Local energies of the chain of Heisenberg dimers with Ising links in a field

Each cell n ∈ ℤ has two spins ½, with Pauli matrices (Xₙ, Yₙ, Zₙ) and (X′ₙ, Y′ₙ, Z′ₙ), and

H = Σₙ [XₙX′ₙ + YₙY′ₙ + ZₙZ′ₙ + 0.5 X′ₙXₙ₊₁ − 0.5 (Zₙ + Z′ₙ)].

Bound the ground-state energy per cell, e, by Barta's inequality with Jastrow functions.

Bounds are rounded outwards (lower ones down, upper ones and ⟨H⟩ up). Gaps come from the printed bounds.

Turning sites 1, 2, 3, 4, … by π about z leaves no positive off-diagonal element. The ground state is then nonnegative, so for any ψ > 0, e is an average of the local energy Hψ/ψ per cell over configurations, and at least its minimum. A pattern lists the sites in the order 1, 1′, 2, … and repeats.

For ψ = 1 the local energy is −0.5 on ↑↑, −3.5 on ↑↓, 1.5 on ↓↓, −2 on ↑↑↑↓ and −2.5 on ↑↑↑↓↑↓, and a search of all patterns finds nothing lower than −3.5.

For ψ = Πₙ u^((1/2) (Zₙ + Z′ₙ)) v^((1/2) ZₙZ′ₙ), lowering Zₙ and raising Z′ₙ multiplies ψ by 1; lowering Z′ₙ and lowering Zₙ₊₁, by u⁻² v^(−Zₙ − Z′ₙ₊₁); lowering Z′ₙ and raising Zₙ₊₁, by v^(−Zₙ + Z′ₙ₊₁) (with the values before the move).

pattern | local energy | at u = 5/4, v = 2/5
↑↑ | −0.5u⁻²v⁻² | −2.0000
↑↓ | −3 − 0.5v² | −3.0800
↓↓ | 2 − 0.5u²v⁻² | −2.8828
↑↑↑↓ | −1.75 − 0.25u⁻² | −1.9100
↑↓↓↑ | −3 − 0.25(u⁻²v² + u²v²) | −3.0881
↑↓↑↓↓↑ | −3 − (1/6)(u⁻²v² + v² + u²v²) | −3.0854

Each piece of the local energy depends on at most four consecutive spins, so a configuration is a path through overlapping words, and the lowest is a cycle. The table shows a few, including the lowest from a search of them all, the pattern ↑↓↓↑, so e ≥ −3.0881.

A matrix-product state of bond dimension 8 gives e ≤ −3.03243. Each row below optimizes one factor for every product of z components of its type. Distances count places in the order above. The factors printed above were simplified, so a row of the same type can do better. A gap is the distance to −3.03243 as a fraction of |e| ≈ 3.03243.

products | factors | e ≥ | gap | some lowest patterns | ⟨H⟩ in ψ | time
one site | 2 | −3.5 | 15% | ↑↓, ↓↑ | −1.49999 | 0.01 s
pairs, distance ≤ 1 | 4 | −3.065 | 1.1% | ↑↑, ↑↓, ↓↑ | −2.766 | 0.02 s
pairs, distance ≤ 2 | 6 | −3.064 | 1.0% | ↑↑, ↑↓, ↓↑ | −2.770 | 0.01 s
pairs, distance ≤ 3 | 8 | −3.064 | 1.0% | ↑↑, ↑↓, ↓↑ | −2.770 | 0.02 s
pairs, distance ≤ 4 | 10 | −3.064 | 1.0% | ↑↑, ↑↓, ↓↑ | −2.770 | 0.05 s
pairs, distance ≤ 5 | 12 | −3.064 | 1.0% | ↑↑, ↑↓, ↓↑ | −2.770 | 0.1 s
pairs, distance ≤ 6 | 14 | −3.064 | 1.0% | ↑↑, ↑↓, ↓↑ | not computed | 0.5 s
degree ≤ 4, distance ≤ 2 | 8 | −3.064 | 1.0% | ↑↑, ↑↓, ↓↑ | −2.749 | 0.03 s
degree ≤ 4, distance ≤ 3 | 16 | −3.0366 | 0.14% | ↑↓, ↓↑, ↑↓↓↑ | −2.967 | 0.2 s

So local energies and that state give −3.0366 ≤ e ≤ −3.03243. The lower bound comes from the optimized factors of the row “degree ≤ 4, distance ≤ 3”, by a separate certificate that is not printed. For comparison, locally translation-invariant density matrices on eight spins give e ≥ −3.03313 (0.7 s), a gap of 0.00070, which is 6.0 times narrower than the 0.00417 of local energies. Altogether, with those density matrices, −3.03313 ≤ e ≤ −3.03243.